Three charges in a plane, odd under reflection: bounding the angular correlation from both sides by a moment bootstrap

Particles 1, 2 and 3 move in the xy plane with masses 1, 10 and 2 and charges −1, −1 and 4, and their centre of mass is at rest. The distances of 1 and 2 from 3 are a and b, and from each other u. Throughout, ∇² stands for Σ∇ᵢ²/mᵢ and ∇f·∇g for Σ∇ᵢf·∇ᵢg/mᵢ, summed over the moving particles. E is the lowest level with orbital angular momentum 0 whose spatial wave function is odd under y → −y. In units with ħ = 1, in which the Coulomb energy of unit charges at unit distance is 1,
  H = −∇²/2 + V, with V = −4/a − 4/b + 1/u.
Take it as known from a trial state that E ≤ −7.6108. The trial state's other means are not bounds, however. The task is to bound the angular correlation in the exact state, without a basis set.

The configurations are |a − b| ≤ u ≤ a + b. The cosines of the triangle's angles at 1, 2 and 3 are c₁ = (a² + u² − b²)/(2au), c₂ = (b² + u² − a²)/(2bu) and c = (a² + b² − u²)/(2ab). The Cartesian coordinates x₁, y₁, x₂, y₂ are measured from 3. The lowest state is unique and has no nodes beyond those that its symmetry forces, so it is χ times a function of a, b and u, where χ = x₁y₂ − y₁x₂. As ∇²χ = 0, ∇²(χf) = χΔf, where Δf = ∇²f + 2∇χ·∇f/χ. Then
  |∇a|² = 3/2, |∇b|² = 3/5, |∇u|² = 11/10, ∇a·∇b = c/2, ∇a·∇u = c₁, ∇b·∇u = c₂/10, Δa = 9/(2a), Δb = 9/(5b), Δu = 33/(10u).
The quantity to bound is the mean of O = c. In the trial state, which comes from a large variational calculation, this mean is about 0.184 (computed).

Let ψ be the lowest state, ⟨X⟩ the mean of X with weight |ψ|², and g = ∇ ln(ψ/χ). For any function f, ⟨f(H − E)⟩ = 0, which after integrating by parts reads
  ⟨f|g|²/2 + f(V − E) − Δf/4⟩ = 0.
For any vector field Y, integrating by parts gives
  ⟨Y·g + div Y/2⟩ = 0,
where div includes the weight |χ|², so that div(h∇v) = ∇h·∇v + hΔv. Here Y and ∇f must stay bounded near the charges, have no jumps, and grow at most like a power, so that no boundary term is left. The bootstrap keeps a few of these identities, forgets that they come from a wave function, and allows any probability distribution of the configuration and of g that satisfies them. The bound is the most extreme mean of any allowed distribution. An identity that this distribution already satisfies can't improve it alone. One that it violates may not either, if other distributions tie with it. To prove a bound, add the identities with multipliers, so that f and Y become sums, and κ multiplies the virial theorem, ⟨|g|²/2 − V′/2⟩ = 0, where V′ is the derivative of V with respect to a dilation, which multiplies each term by its degree in length. Completing the square in g gives
  ⟨f(V − E) − κV′/2 − Δf/4 + div Y/2 − |Y|²/(2(f + κ))⟩ ≤ 0, provided that f ≥ 0 and f + κ ≥ 0.
As f ≥ 0, this stays true with E raised to −7.6108. Call the function in these brackets U. Then if O + U ≥ C everywhere, ⟨O⟩ ≥ C, and if O − U ≤ C everywhere, ⟨O⟩ ≤ C. “Proved” means that this was verified rigorously for all configurations by Bernstein subdivision. Proved bounds are rounded outwards. Limits are for ε → 0⁺, and a vanishing probability can still add to a mean that is large there. The distributions are rounded, so they meet even the kept identities only to within about 3% of their terms.

Each round scans a list of 26 simple identities (28 for the upper bound) for single additions, taking each f with its matching Y. It also looks for groups, by adding all the identities up to some degree and, if they gain, dropping the least useful in turn. It sets aside additions that gain too little, are numerically doubtful, or would bring more than 8 new identities or 18 in all. Of the rest it keeps the one with the largest estimate of ln(old gap/new gap)/(n + 1), even if another has a better bound. Here n is the number of identities added, and the gap is to the trial state's mean of O. Any other additions shown are picked afterwards, and only if their bounds are worse and don't nearly tie. The tests on the distributions also come afterwards, and play no part in the choice.

First the lower bound. Start with (1), (2) and (3):
  (1) f = 1: ⟨|g|²⟩/2 − 4⟨1/a⟩ − 4⟨1/b⟩ + ⟨1/u⟩ − E = 0.
  (2) Y = ∇a: ⟨∇a·g⟩ + 9⟨1/a⟩/4 = 0.
  (3) Y = ∇b: ⟨∇b·g⟩ + 9⟨1/b⟩/10 = 0.
With f = 0.252 and Y = 0.45∇a + 1.12∇b, ⟨O⟩ ≥ −0.18 is proved.

Round 1. Some of the candidate identities:
  (4) f = b: ⟨b|g|²⟩/2 − 9⟨1/b⟩/20 − 4 − 4⟨b/a⟩ + ⟨b/u⟩ − E⟨b⟩ = 0.
  (5) Y = b∇a: ⟨b∇a·g⟩ + 9⟨b/a⟩/4 + ⟨c⟩/4 = 0.
  (6) Y = b∇b: ⟨b∇b·g⟩ + 6/5 = 0.
  (7) f = a: ⟨a|g|²⟩/2 − 9⟨1/a⟩/8 − 4 − 4⟨a/b⟩ + ⟨a/u⟩ − E⟨a⟩ = 0.
  (8) Y = a∇b: ⟨a∇b·g⟩ + 9⟨a/b⟩/10 + ⟨c⟩/4 = 0.
  (9) The virial theorem, from ⟨[H, G]⟩ = 0 for the generator G of dilations: ⟨|g|²⟩/2 − 2⟨1/a⟩ − 2⟨1/b⟩ + ⟨1/u⟩/2 = 0.
  (10) Y = ∇u: ⟨∇u·g⟩ + 33⟨1/u⟩/20 = 0.
  (11) f = b²: ⟨b²|g|²⟩/2 − 6/5 − 4⟨b²/a⟩ + ⟨b²/u⟩ − 4⟨b⟩ − E⟨b²⟩ = 0.
  (12) Y = b²∇a: ⟨b²∇a·g⟩ + 9⟨b²/a⟩/4 + ⟨bc⟩/2 = 0.
  (13) Y = b²∇b: ⟨b²∇b·g⟩ + 3⟨b⟩/2 = 0.
Adding identities to those kept so far would give (computed):
  (4), (5) and (6): no gain (meaning under about 1% of what is left to gain)
  (4), (5), (7) and (8): ⟨O⟩ ≥ 0.02
  (9): no gain
  (10): ⟨O⟩ ≥ −0.12
  (11), (12) and (13): no gain
Keep (4), (5), (7) and (8). With f = 0.263 + 0.043a + 0.013b and Y = (0.49 + 0.04b)∇a + (1.18 + 0.2a)∇b, ⟨O⟩ ≥ 0.015 is proved.
One more round was tried, but did not end in a better proved bound.

Now the upper bound. Start with (1), (2) and (3).
These alone give nothing beyond the range of O itself (computed).

Round 1. Some of the candidate identities:
  (14) Y = u∇b: ⟨u∇b·g⟩ + 9⟨u/b⟩/10 + ⟨c₂⟩/20 = 0.
  (15) Y = u∇u: ⟨u∇u·g⟩ + 11/5 = 0.
  (16) Y = a∇a: ⟨a∇a·g⟩ + 3 = 0.
  (17) f = u: ⟨u|g|²⟩/2 − 33⟨1/u⟩/40 + 1 − 4⟨u/a⟩ − 4⟨u/b⟩ − E⟨u⟩ = 0.
  (18) Y = u∇a: ⟨u∇a·g⟩ + 9⟨u/a⟩/4 + ⟨c₁⟩/2 = 0.
Adding identities to those kept so far would give (computed):
  (9): no gain
  (4), (5), (6), (7), (8), (10), (14) and (15): ⟨O⟩ ≤ 0.57
  (7), (8) and (16): no gain
  (10): no gain
  (14), (17) and (18): no gain
Keep (4), (5), (6), (7), (8), (10), (14) and (15). Leaving one of them out would give, for example (computed):
  (4), (5), (6), (7), (10), (14) and (15) alone: no gain
  (4), (5), (7), (8), (10), (14) and (15) alone: ⟨O⟩ ≤ 0.85
With f = 0.005 + 0.4a + 0.314b and Y = (0.21 + 0.6b)∇a + (0.3 + 2.1a + 0.9b − 0.322u)∇b + (0.17 + 0.556u)∇u, ⟨O⟩ ≤ 0.59 is proved.
The allowed distribution with the largest ⟨O⟩ is about this one (computed), which no wave function has:
  probability 0.74 at a = 1.04, b = 0.27, u = 0.83 (34° apart as seen from 3), with g = −0.74∇a − 4.86∇b − 1.2∇u
  probability 0.26 at a = 0.226, b = 0.444, u = 0.53 (99° apart as seen from 3), with g = −2.03∇a − 4.27∇b − 1.98∇u
  probability 0.17ε at a = 1/ε, b = 0.7, u = 1/ε + 0.7 (particle 1 far away, in line on opposite sides of 3), with g = −4.45∇b − 1.39∇u
  probability 0.087ε² at a = 1/ε², b = 1/ε² + 1/ε, u = 1/ε (both far away, in line on the same side of 3), with g = −0.84∇a − 4.2∇b
  probability 0.062ε at a = 1/ε, b = 0.13, u = 1/ε + 0.13 (particle 1 far away, in line on opposite sides of 3), with g = −4.45∇b − 1.39∇u
  probability 0.035ε² at a = 1/ε, b = 1/ε², u = 1/ε² + 1/ε (both far away, in line on opposite sides of 3), with g = −1.91∇a − 1.84∇b − 1.77∇u

Round 2. Some of the candidate identities, tested on this distribution with E = −7.6108:
  (18) as above.
    Here the left side is −3.11 + 2.70 + 0.44 ≈ 0.03.
  (16) as above.
    Here the left side is −3.64 + 3.00 ≈ −0.64.
  (19) Y = b∇u: ⟨b∇u·g⟩ + 33⟨b/u⟩/20 + ⟨c₂⟩/20 = 0.
    Here the left side is −0.873 + 0.757 − 0.015 ≈ −0.131.
  (9) as above.
    Here the left side is 11.0 − 3.7 − 6.7 + 0.7 ≈ 1.3.
Adding identities to those kept so far would give (computed):
  (19): ⟨O⟩ ≤ 0.55
  (16): ⟨O⟩ ≤ 0.54
  (9): ⟨O⟩ ≤ 0.52
  (9), (16) and (18): ⟨O⟩ ≤ 0.48
Keep (9), (16) and (18). Leaving one of them out would give, for example (computed):
  (16) and (18) alone: ⟨O⟩ ≤ 0.51
  (9) and (18) alone: ⟨O⟩ ≤ 0.52
With f = 0.33a + 0.278b, Y = (0.24 − 0.2a + 0.38b + 0.2u)∇a + (0.36 + 2a + 0.9b − 0.5331u)∇b + (0.25 + 0.459u)∇u and κ = 0.08, ⟨O⟩ ≤ 0.49 is proved.

Round 3. Some of the candidate identities:
  (20) f = u²: ⟨u²|g|²⟩/2 − 11/5 − 4⟨u²/a⟩ − 4⟨u²/b⟩ + ⟨u⟩ − E⟨u²⟩ = 0.
  (21) Y = u²∇b: ⟨u²∇b·g⟩ + 9⟨u²/b⟩/10 + ⟨uc₂⟩/10 = 0.
  (22) Y = a∇u: ⟨a∇u·g⟩ + 33⟨a/u⟩/20 + ⟨c₁⟩/2 = 0.
  (23) f = ab: ⟨ab|g|²⟩/2 − 9⟨a/b⟩/20 − 9⟨b/a⟩/8 − 4⟨a⟩ + ⟨ab/u⟩ − 4⟨b⟩ − ⟨c⟩/4 − E⟨ab⟩ = 0.
  (24) Y = ab∇a: ⟨ab∇a·g⟩ + 3⟨b⟩ + ⟨ac⟩/4 = 0.
  (25) Y = ab∇b: ⟨ab∇b·g⟩ + 6⟨a⟩/5 + ⟨bc⟩/4 = 0.
Adding identities to those kept so far would give (computed):
  (11), (12), (20) and (21): ⟨O⟩ ≤ 0.339
  (22): ⟨O⟩ ≤ 0.469
  (23), (24) and (25): ⟨O⟩ ≤ 0.407
  (11), (12) and (13): ⟨O⟩ ≤ 0.392
Keep (11), (12), (20) and (21). With f = 0.002 + 0.54a + 0.342b + 0.03b² + 0.02u², Y = (0.4 − 0.06a + 0.63b + 0.09u + 0.09b²)∇a + (0.48 + 3a + 1.3b − 0.61u + 0.1u²)∇b + (0.98u − 0.02)∇u and κ = 0.13, ⟨O⟩ ≤ 0.346 is proved.

Together, 0.015 ≤ ⟨O⟩ ≤ 0.346.